The spin of six strongly repelling electrons on a seven-site cluster with 14 bonds

The seven sites have one orbital each, and the 14 bonds are 1–2–3–4–5–6, 1–3, 1–4, 1–5, 2–4, 2–5, 3–5, 4–6, 4–7 and 5–7. The Hamiltonian is H = −t Σ hᵢⱼ + U Σ nᵢ↑nᵢ↓, where hᵢⱼ = Σσ (c†ᵢσ cⱼσ + h.c.) hops along a bond. Here t = −1, so energies are in units of |t|.

This finite Hubbard model holds six electrons, and E(S) is its lowest energy with total spin S. Which spin does the ground state have at large U, and from which U on can that be proved?

Each U that suffices for the proof is rounded up, as are bounds marked ≤, and any U up to which a trial state wins is rounded down. Ratios and percentages come from the printed numbers.

The one-electron levels are −2.221677, −1 (three times), 0, 0.817630 and 4.404047. The fully polarized state fills the lowest six, for an energy of −4.4040 at any U. There is one hole, and the product of the matrix elements −t is positive around every loop, so Nagaoka's theorem puts that state among the lowest at U = ∞. Let T be the hopping, P project on states with no doubly occupied site, and Q = 1 − P. At U = ∞ only PTP is left.

S | multiplets in P | in Q | lowest of T | lowest of PTP
0 | 35 | 455 | −8.4434 | −3.4893
1 | 63 | 525 | −8.4434 | −4.1723
2 | 35 | 105 | −7.4434 | −4.3028
3 | 7 | 0 | −4.4040 | −4.4040

The septet wins at U = ∞, and since that state feels no repulsion, its energy E* ≈ −4.4040 is an upper bound at every U. For another spin, let γ be the height of PTP above E*, and κ the depth of T below E*, so that Q(H − E*)Q ≥ U − κ. With B = QTP, the Schur complement shows that this spin lies above E* once U > κ + ‖B(PTP − E*)⁻¹B†‖, and more crudely once U > κ + ‖B‖²/γ. For S = 2 the crude value is about 3.0394 + 20.00/0.1012. Keeping all of QHQ gives the exact U at which the spin passes E*. Each value is rounded up and verified (0.3 s in all), and covers every larger U.

S | κ | γ | ‖B‖² | U that suffices: crude | with the resolvent | with all of QHQ
0 | 4.0394 | 0.9147 | 26.00 | 32.5 | 17.9 | 11.9
1 | 4.0394 | 0.2317 | 24.71 | 111 | 39.7 | 34
2 | 3.0394 | 0.1012 | 20.00 | 201 | 40.9 | 36.2

So the ground state is a septet for every U ≥ 36.2. The crude test asks for 5.6 times that, and the resolvent for 1.13 times. Trial states show where full polarization fails. Moving the top electron to the lowest orbital with its spin reversed gains 3.0393, and costs U times the double occupancy Σ⟨nᵢ↑⟩⟨nᵢ↓⟩ = 3×0.719×0.052 + 2×0.733×0.233 + 2×0.689×0.189 ≈ 0.714. A Gutzwiller factor g on the doubly occupied amplitudes trades one for the other.

g | ⟨T⟩ − E* ≤ | double occupancy ≤ | beats E* for U <
1 | −3.0393 | 0.71403 | 4.25
0.7 | −2.8636 | 0.55025 | 5.20
0.5 | −2.3712 | 0.38432 | 6.16
0.3 | −1.3028 | 0.18349 | 7.10
0.2 | −0.5138 | 0.09081 | 5.65
0.1 | 0.3906 | 0.02436 | never

The best state with one reversed spin beats E* up to U = 36.1. The threshold for full polarization therefore lies between 36.1 and 36.2. The table's best Gutzwiller state gets to 20% of the latter. Uncertified values of E(S) − E*, for the spins that depend on U, are:

U | S = 0 | S = 1 | S = 2
1 | −2.896 | −2.896 | −2.372
2 | −1.978 | −1.975 | −1.814
5 | −0.873 | −1.082 | −0.834
10 | −0.142 | −0.512 | −0.340
20 | 0.351 | −0.157 | −0.102
50 | 0.683 | 0.074 | 0.028
100 | 0.798 | 0.152 | 0.064

Other electron numbers N < 7 go the same way.

N | E* | other S | κ | γ | ‖B‖² | U with the resolvent | with all of QHQ
2 | −3.7345 (S = 0) | 1 | −0.5128 | 0.5128 | 0.00 | 0 | 0
3 | −4.6581 (S = 1/2) | 3/2 | −0.4364 | 0.4364 | 0.00 | 0 | 0
4 | −5.2745 (S = 1) | 0 | 1.1689 | 0.6847 | 24.27 | 8.23 | 4
4 | the same | 2 | −0.0528 | 0.0528 | 0.00 | 0 | 0
5 | −5.2217 (S = 5/2) | 1/2 | 2.2217 | 0.4676 | 24.62 | 16.5 | 11.5
5 | the same | 3/2 | 2.2217 | 0.2281 | 20.88 | 28.8 | 24.7